Which of P, Q, G, T1 and T2 are needed: 8 electrons in 6 orbitals of methylhydrazine with its N2–H7 bond stretched to 1.15 Å

Methylhydrazine (CH₆N₂, SMILES CNN, with its heavy atoms numbered from the left), with its N2–H7 bond stretched from 1.02 to 1.15 Å. Bond lengths in Å: N2–N3 1.42. We keep 8 electrons in 6 localized RHF/cc-pVDZ orbitals, and freeze the other 18. Filled in the mean field: 1 = σ(N2–N3), 2 = σ(N2–H7), 3 = sp(N2), 4 = sp(N3). Empty: 5 = σ*(N2–N3), 6 = σ*(N2–H7).

H = Σ h_pq E_pq + ½ Σ (pq|rs)(E_pq E_rs − δ_qr E_ps), where E_pq = a_p†a_q + b_p†b_q, and a and b annihilate up and down electrons. Our bounds are for this finite model, defined by these rounded integrals, with h_pq = h_qp, (pq|rs) = (qp|rs) = (rs|pq) and all others zero. Repulsion integrals under 12 were replaced by their mean field. All energies are in millihartree.
h11 = −4460, h22 = −3872, h33 = −3798, h44 = −3360, h55 = −3560, h66 = −2999, h12 = −212, h13 = −160, h14 = −165, h15 = −212, h16 = −15, h23 = −168, h24 = −46, h25 = −113, h26 = −602, h34 = −18, h35 = −70, h36 = −13, h45 = 163, h46 = 22, h56 = 7
(11|11) = 765, (11|22) = 449, (11|33) = 506, (11|44) = 507, (11|55) = 704, (11|66) = 431, (22|22) = 719, (22|33) = 511, (22|44) = 286, (22|55) = 461, (22|66) = 646, (33|33) = 738, (33|44) = 300, (33|55) = 528, (33|66) = 496, (44|44) = 726, (44|55) = 522, (44|66) = 274, (55|55) = 708, (55|66) = 446, (66|66) = 639
(12|12) = 19, (13|13) = 30, (14|14) = 30, (15|15) = 188, (16|16) = 17, (23|23) = 34, (25|25) = 22, (26|26) = 172, (35|35) = 35, (36|36) = 31, (45|45) = 34, (56|56) = 22
(11|12) = 29, (11|13) = 19, (11|14) = 15, (11|25) = 34, (11|26) = 116, (11|35) = 36, (11|36) = −18, (11|45) = −35, (22|12) = 22, (22|14) = 13, (22|15) = 112, (22|16) = 28, (22|23) = 22, (22|26) = 51, (22|35) = −19, (22|36) = 31, (22|45) = −21, (33|13) = 32, (33|15) = 138, (33|16) = −13, (33|23) = 35, (33|26) = 146, (33|45) = −25, (33|56) = −27, (44|12) = 12, (44|14) = 31, (44|15) = −134, (44|25) = 22, (44|26) = 34, (44|35) = 25, (44|45) = −12, (44|46) = −22, (44|56) = 13, (55|12) = 21, (55|13) = 14, (55|25) = 25, (55|26) = 129, (55|35) = 26, (55|45) = −28, (66|12) = 12, (66|15) = 110, (66|16) = 21, (66|23) = 15, (66|26) = 21, (66|36) = 24, (66|45) = −20, (66|46) = 13
(12|16) = 14, (12|25) = 18, (12|26) = 15, (12|56) = 16, (13|15) = 12, (13|35) = 27, (14|15) = −13, (14|45) = −27, (15|26) = 58, (16|25) = 14, (16|56) = 17, (23|26) = 12, (23|36) = 26, (25|56) = 19

We want the energy E of the lowest singlet to within 0.3. In which order should the standard conditions be added, and which make others redundant? The variational 2-RDM (two-electron reduced density matrix) lower bound, or bootstrap, is a semidefinite program. Its unknowns are the one- and two-body moments (expectation values), and it minimizes ⟨H⟩ under conditions that the true state meets. The moments that it finds, the minimizer, need not be those of any state. They can be taken real, and averaged over spin rotations. They obey the sum rules ⟨N⟩ = 8, ⟨E_pq N⟩ = 8⟨E_pq⟩ and ⟨S²⟩ = 0, with ⟨b_p†a_q S₊⟩ = 0 since S₊ = Σ a_p†b_p annihilates a singlet. The usual conditions are ⟨O†O⟩ ≥ 0 for every O that removes two electrons (the P condition), adds two (Q) or moves one (G), and each splits into a singlet and a triplet block by the spin of O. We start with Q alone. We leave aside doublet T2, which is by far the largest block. At each step we try several further conditions, and keep the cheapest that meets the target, or else the cheapest that gains at least three quarters as much as the best.

For orbital 1, say, α1 = a1†a1, β1 = b1†b1, α1′ = 1 − α1, n1 = E11, m1 = 2 − n1, S1 is its spin, and s1 and d1 project on single and double occupation. A configuration lists the number of electrons in each orbital. The upper bound comes from a trial state, here the lowest singlet eigenvector, at −18066.926. Its main configurations, with their weights rounded down, are 222200 97.3%, 202202 1.2%, 022220 0.91%, 112211 0.20%, 222020 0.04%, 220202 0.04%. Numbers are computed in floating point unless they are called proved. Proved bounds are rounded outwards. Unproved energies and gains can be off by 1 in their last digit, as we round them so that they add up. Working uses the printed numbers, an expectation value given without working uses the unrounded moments, and a 0 may be a small number rounded.

Step 1. Q alone gives −18530.052, which leaves a gap of 463.126. We show a few of the moments, rounded, in units of 10⁻³. We mostly pick ones that differ a lot from the trial state's, or that a test below depends on.
moment | meaning | trial state | minimizer
d5 | σ*(N2–N3) doubly occupied | 11 | −960
d6 | σ*(N2–H7) doubly occupied | 14 | −945
n5n6 | electrons in σ*(N2–N3) times electrons in σ*(N2–H7) | 3 | 1951
S2·S5 | spin correlation of σ(N2–H7) and σ*(N2–N3) | 1 | −26
S5·S6 | spin correlation of σ*(N2–N3) and σ*(N2–H7) | −1 | −1440
E62 | an electron from σ(N2–H7) to σ*(N2–H7) | −9 | 241
E51E62 | electrons from σ(N2–N3) to σ*(N2–N3) and from σ(N2–H7) to σ*(N2–H7) | −81 | −506
Against the trial state, the minimizer changes the terms of H that move no electrons by −377.84. Among the others, it saves most on moving an electron from σ(N2–H7) to σ*(N2–H7) (−61.96), then two electrons from σ(N2–N3) and σ(N2–H7) to σ*(N2–N3) and σ*(N2–H7) (−49.35), then an electron from σ(N2–N3) to σ*(N2–N3) (−44.73).

To find the numbered tests, we scan thousands of simple inequalities at the minimizer, and pick a few that it breaks, favouring short ones with a large estimated gain.

(1) This tests a diagonal element of P on σ*(N2–H7), with u = a6b6.
⟨u†u⟩ = ⟨α6β6⟩ = −945, which is impossible. The trial state gives 13.6.

Erdahl's T1 condition is ⟨O†O + OO†⟩ ≥ 0 for any sum O of products of three annihilators. The three-body terms cancel. T2 is like T1, but for products of a creator followed by two annihilators. Doublet or quartet limits O to that spin.
A condition's cost is its number of Lagrange multipliers: one for an equation or inequality, and r(r + 1)/2 for each spin block with r rows, which makes 2034 for P, Q and G. Its least eigenvalue is that of its matrix at the current minimizer, in the moments' units, with a row for each distinct product of operators. Its gain is the rise in the bound when we add it and solve again.
condition | cost | least eigenvalue | gain
singlet P | 231 | −980 | 411.576
triplet P | 120 | 0 | 0.000
singlet G | 666 | −1980 | 455.852
triplet G | 666 | −990 | 413.389
doublet T1 | 2485 | −990 | 453.544
quartet T1 | 210 | 0 | 0.000
quartet T2 | 4095 | −990 | 458.199
We keep singlet P, and the gap falls to 51.550.

Step 2.
moment | meaning | trial state | minimizer
m1n6 | holes in σ(N2–N3) times electrons in σ*(N2–H7) | 3 | 101
m2n5 | holes in σ(N2–H7) times electrons in σ*(N2–N3) | 3 | 104
E51² | a pair from σ(N2–N3) to σ*(N2–N3) | −192 | −339
E62² | a pair from σ(N2–H7) to σ*(N2–H7) | −224 | −345
E51E62 | electrons from σ(N2–N3) to σ*(N2–N3) and from σ(N2–H7) to σ*(N2–H7) | −81 | −589
With K = n5 + n6 electrons excited, ⟨K(K − 1)⟩/⟨K⟩ would be 1 for double excitations alone. It is 1.03 in the trial state and 2.95 in the minimizer, whose excitations come in larger bunches.

(2) This tests the amplitude for moving a pair from σ(N2–H7) to σ*(N2–H7) with the G operators u = a2†a6, v = a5†a1 and w = b6†b2.
⟨u†u⟩ = ⟨α2′α6⟩ = 26
⟨v†v⟩ = ⟨α1α5′⟩ = ⟨1 − α1′ − α5 + α1′α5⟩ = 1000 − 25 − 27 + 25 = 973
⟨w†w⟩ = ⟨β2β6′⟩ = ⟨1 − β2′ − β6 + β2′β6⟩ = 1000 − 26 − 27 + 26 = 973
⟨u†v⟩ = ⟨a5†a6†a2a1⟩ = −156
⟨u†w⟩ = ⟨a6†b6†b2a2⟩ = −173
⟨v†w⟩ = ⟨a1†b6†b2a5⟩ = 0
For O = 8u + v + w, ⟨O†O⟩ = 64(26) + 973 + 973 + 16(−156) + 16(−173) + 2(0) = −1654, which is impossible. The trial state gives 852.

T2′ extends T2 by letting each of its two squares add its own single annihilators, on any of the same orbitals, to O.
(3) This tests the amplitude for moving a pair from σ(N2–H7) to σ*(N2–H7) with the T2′ operators u = a2†a1a6, v = β2′a5 and w = b6†a1b2, writing (u,v) for ⟨u†v + vu†⟩.
(u,u) = ⟨α1α2′α6 + α1′α2α6′⟩ = ⟨α1′ − α1′α2′ − α1′α6 + α2′α6⟩ = 25 − 25 − 25 + 26 = 1
(v,v) = ⟨β2′α5 + β2′α5′⟩ = ⟨β2′⟩ = 26
(w,w) = ⟨α1β2β6′ + α1′β2′β6⟩ = ⟨1 − α1′ − β2′ − β6 + α1′β2′ + α1′β6 + β2′β6⟩ = 1000 − 25 − 26 − 27 + 20 + 25 + 26 = 993
(u,v) = 0
(u,w) = ⟨a6†b6†b2a2⟩ = −173
(v,w) = ⟨−a5†b6†b2a1⟩ = 139
For O = 6u − 3v + w, (O,O) = 36(1) + 9(26) + 993 − 36(0) + 12(−173) − 6(139) = −1647, which is impossible. The trial state gives 448.

condition | cost | least eigenvalue | gain
triplet P | 120 | 0.13 | 0.000
singlet G | 666 | −171 | 46.635
triplet G | 666 | −11 | 2.031
doublet T1 | 2485 | −70 | 41.968
quartet T1 | 210 | 0 | 0.000
quartet T2 | 4095 | −71 | 46.961
The last addition has cut the gain of triplet G from 413.389 to 2.031. We keep singlet G, and the gap falls to 4.915.

Step 3. The unit is now 10⁻⁴.
moment | meaning | trial state | minimizer
d5 | σ*(N2–N3) doubly occupied | 106 | 133
m2n5 | holes in σ(N2–H7) times electrons in σ*(N2–N3) | 33 | 353
n5n6 | electrons in σ*(N2–N3) times electrons in σ*(N2–H7) | 29 | 359
E51² | a pair from σ(N2–N3) to σ*(N2–N3) | −1917 | −2128
E61E52 | electrons from σ(N2–N3) to σ*(N2–H7) and from σ(N2–H7) to σ*(N2–N3) | 28 | −1268
⟨K(K − 1)⟩/⟨K⟩ is 2.20, against 1.03 in the trial state.

(4) This tests the amplitude for moving two electrons from σ(N2–N3) and σ(N2–H7) to σ*(N2–N3) and σ*(N2–H7) with the T2 operators u = b5†b2a5, v = b5†a1b6 and w = a1†a5a6.
(u,u) = ⟨β2α5β5′ + β2′α5′β5⟩ = ⟨α5 − β2′α5 + β2′β5 − α5β5⟩ = 134 − 100 + 77 − 133 = −22, which is already impossible
(v,v) = ⟨α1β5′β6 + α1′β5β6′⟩ = ⟨β6 + α1′β5 − α1′β6 − β5β6⟩ = 159 + 112 − 95 − 82 = 94
(w,w) = ⟨α1′α5α6 + α1α5′α6′⟩ = ⟨1 − α1′ − α5 − α6 + α1′α5 + α1′α6 + α5α6⟩ = 10000 − 122 − 134 − 159 + 121 + 74 + 82 = 9862
(u,v) = ⟨−a1†b6†b2a5⟩ = −31
(u,w) = ⟨−a6†b5†b2a1⟩ = 544
(v,w) = 0
For O = 20u + 4v − w, (O,O) = 400(−22) + 16(94) + 9862 + 160(−31) − 40(544) − 8(0) = −24154, which is impossible. The trial state gives 6777.

(5) An odd number of electrons in σ*(N2–H7) leaves a net spin. With Y = n6 − 1 and T = 2 S5 + S6, Y + 2Tz is odd, so its square is at least 1, and averaging over rotations gives 3Y² + 4T² ≥ 3.
⟨Y²⟩ = ⟨1 − n6 + 2 d6⟩ = 10000 − 319 + 2(155) = 9991
⟨T²⟩ = ⟨3 s5 + ¾ s6 + 4 S5·S6⟩ = 3(3) + ¾(8) + 4(−23) = −77
⟨3Y² + 4T² − 3⟩ = 3(9991) + 4(−77) − 30000 = −335, which is impossible. The trial state gives 102.

condition | cost | least eigenvalue | gain
triplet P | 120 | 7.3 | 0.000
triplet G | 666 | −141 | 2.861
doublet T1 | 2485 | −118 | 3.613
quartet T1 | 210 | 0.08 | 0.000
quartet T2 | 4095 | −142 | 4.743
The last addition has raised the gain of triplet G from 2.031 to 2.861. We keep quartet T2, and the gap falls to 0.172.

That meets the target. Have later blocks made earlier ones redundant? We try without each, as long as one of P, Q and G stays whole to keep the moments bounded.
without | cost saved | gap
singlet P | 231 | 0.398
singlet G | 666 | 4.589
quartet T2 | 4095 | 4.915
The target needs each of these.

We are left with singlet Q, triplet Q, singlet P, singlet G and quartet T2, which cost 5343 and leave 0.172. For comparison, P, Q and G leave 2.054, and all nine blocks leave 0.138. Adding all of T2′ to those, at a cost of 30201, would leave 0.014.

For the conditions that we kept, the Lagrange multipliers write H as a constant plus terms with nonnegative expectation values (a sum-of-squares certificate, too long to print). Rounding them and the trial state, checking in exact arithmetic and rounding the result outwards proves −18067.099 ≤ E ≤ −18066.926.
Evaluating the certificate in the trial state shows where the remaining gap is, rounded so as to add up: 0.015 in singlet Q, 0.003 in triplet Q, 0.026 in singlet P, 0.059 in singlet G and 0.069 in quartet T2.